Lehmann's bounds on two ¹Σ⁺ levels of FO¹⁵⁺ at R = 0.25 bohr

Two electrons move in the continuum around fixed nuclei: F and O are a distance R apart, where R = 0.25. In atomic units Ĥ = h₁ + h₂ + 1/r₁₂, with h = −∇²/2 − 9/r_F − 8/r_O. Energies omit the nuclear repulsion, 72/0.25 = 288. The point group is C∞v, of whose rotations about the z axis only multiples of 45° are used to sort the states. In the sector ¹Σ⁺ (totally symmetric), the levels are E₀ ≤ E₁ ≤ …, with each multiplet counted once. Enclose the lowest few together.

Energy bounds are rounded outwards (lower ones and ρ down, upper ones up), and certified gaps are rounded up. The height above E₀ and its percentage come from the printed bounds.

The states of h below −7.1 are counted by the eigenvalues above 1 of its Birman–Schwinger kernel. Expanding that in 1300 Sturmians, with a bound on the rest, shows that eigenvalue number 31 is at most 0.939, so there are only 30: 10×σ + 6×π + 3×δ + φ. Gaussian orbitals |i⟩ approximate those, and 2×π + 3×σ more allow for correlation. Bounds on their residuals prove h ≥ Σ eᵢ|i⟩⟨i| − 7.1(1 − P), where P projects on all 37. These are the main ones used below, with their radius about the centre of charge, their mean inverse distance from each kind of centre (which shows where they sit) and their e:

orbital | √⟨r²⟩ | ⟨1/r_F⟩ | ⟨1/r_O⟩ | e
1σ | 0.187 | 7.79 | 6.30 | −77.873
2σ | 0.260 | 5.88 | 6.60 | −48.631
3σ | 0.533 | 2.70 | 2.48 | −25.687
4σ | 0.70 | 2.14 | 2.25 | −18.459
5σ | 0.61 | 2.17 | 2.18 | −17.181
6σ | 1.1 | 1.38 | 1.31 | −12.702

Without repulsion a configuration has its bare energy, the sum of its e. A state with an electron outside P is only known to lie above −77.873 − 7.1 = −84.973, a ceiling on every bound from these orbitals. Bazley's projection restores part of the repulsion: by Cauchy–Schwarz, 1/r₁₂ is at least the operator that is (Q r₁₂ Q)⁻¹ on a set Q of configurations and 0 elsewhere, so that replacement lowers every level.

Alone in Q, a configuration is lifted by 1/⟨r₁₂⟩, which is less than its true ⟨1/r₁₂⟩, while the others stay at their bare energies. The lowest few are:

sector | configuration | bare | ⟨r₁₂⟩ | bare + 1/⟨r₁₂⟩ | ⟨1/r₁₂⟩
¹Σ⁺ | (1σ)² | −77.873 − 77.873 = −155.746 | 0.2386 | −151.55 | 5.53
¹Σ⁺ | 1σ 2σ | −77.873 − 48.631 = −126.504 | 0.2375 | −122.29 | 5.80
¹Σ⁺ | 1σ 3σ | −77.873 − 25.687 = −103.560 | 0.5200 | −101.64 | 2.64
¹Σ⁺ | (2σ)² | −48.631 − 48.631 = −97.262 | 0.3263 | −94.20 | 4.36
¹Σ⁺ | 1σ 4σ | −77.873 − 18.459 = −96.332 | 0.6727 | −94.85 | 2.03
¹Σ⁺ | 1σ 5σ | −77.873 − 17.181 = −95.054 | 0.5857 | −93.35 | 2.16
¹Σ⁺ | 1σ 6σ | −77.873 − 12.702 = −90.575 | 1.017 | −89.59 | 1.35

That projection supplies a ρ ≤ Eₙ. Take the lowest n Ritz functions ψ of K correlated Gaussians, with upper bounds λ and residuals r = (Ĥ − λ)ψ. If their matrix of (Ĥ − x)(Ĥ − ρ) has k negative eigenvalues, then at least k levels lie between x and ρ, so Eₙ₋ₖ > x. That is Lehmann's bound. Even with half its kinetic energy, h is certified to stay above −118. So with T the electrons' kinetic energy and any s > 0, Ĥ + c ≥ (T + s)/2 for c = 236 + s/2. Dividing the product by Ĥ + c gives a weighted bound, in which (ρ + c)μ takes the place of ‖r‖² when x is near λ, for a certified μ ≥ 2⟨r|(T + s)⁻¹|r⟩. For comparison, "one by one" estimates the gap from applying that to single functions from the top down, each taking as its ρ the better of the result for the level above and Bazley's bound on it.

¹Σ⁺ has 13·14/2 (σ⊗σ) + 8·9/2 (π⊗π) + 3·4/2 (δ⊗δ) + 1·2/2 (φ⊗φ) = 134 configurations. With Q made from the lowest orbitals:

orbitals | size of Q | E₀ ≥ | E₁ ≥ | E₂ ≥
1 | 1 | −151.556 | −126.504 | −103.560
2 | 3 | −151.389 | −122.271 | −103.560
4 | 4 | −151.354 | −122.271 | −103.560
5 | 7 | −151.248 | −122.263 | −101.544
7 | 16 | −151.222 | −122.097 | −101.521
13 | 22 | −151.208 | −122.086 | −101.518
17 | 52 | −151.172 | −122.033 | −101.426
30 | 83 | −151.154 | −122.026 | −101.398
33 | 101 | −151.102 | −121.824 | −101.374
37 | 134 | −150.718 | −121.376 | −101.124

Take n = 2, ρ = −101.13, s = 50 and c = 261. In brackets is each Ritz value's gap to its weighted lower bound, with both rounded outwards:

K | λ₀ | λ₁ | seconds
8 | −149.261 (7.624) | −119.424 (20.284) | 0.5
16 | −150.114 (1.546) | −120.559 (4.599) | 1
32 | −150.274 (0.256) | −120.779 (0.911) | 2.1
64 | −150.301 (0.033) | −120.827 (0.108) | 5.1
128 | −150.3046 (0.0027) | −120.8323 (0.0093) | 13
256 | −150.30486 (0.00030) | −120.8327 (0.0012) | 44

At K = 256, the certified gaps compare with the estimates from the matrix's diagonal alone:

level | ‖r‖²/(ρ − λ) | unweighted gap | μ(ρ + c)/(ρ − λ) | weighted gap | one by one
E₀ | 56.0/49.17486 ≈ 1.1 | 1.2 | 8.74×10⁻⁵·159.87/49.17486 ≈ 0.00028 | 0.00030 | 0.00042
E₁ | 53.2/19.7027 ≈ 2.7 | 2.7 | 0.000133·159.87/19.7027 ≈ 0.0011 | 0.0012 | 0.0011

level | leading configurations (uncertified) | best enclosure | height above E₀
E₀ | (1σ)² over 99% | [−150.30516, −150.30486] | —
E₁ | 1σ 2σ over 99% | [−120.8339, −120.8327] | [29.47096, 29.47246] (±0.0025%)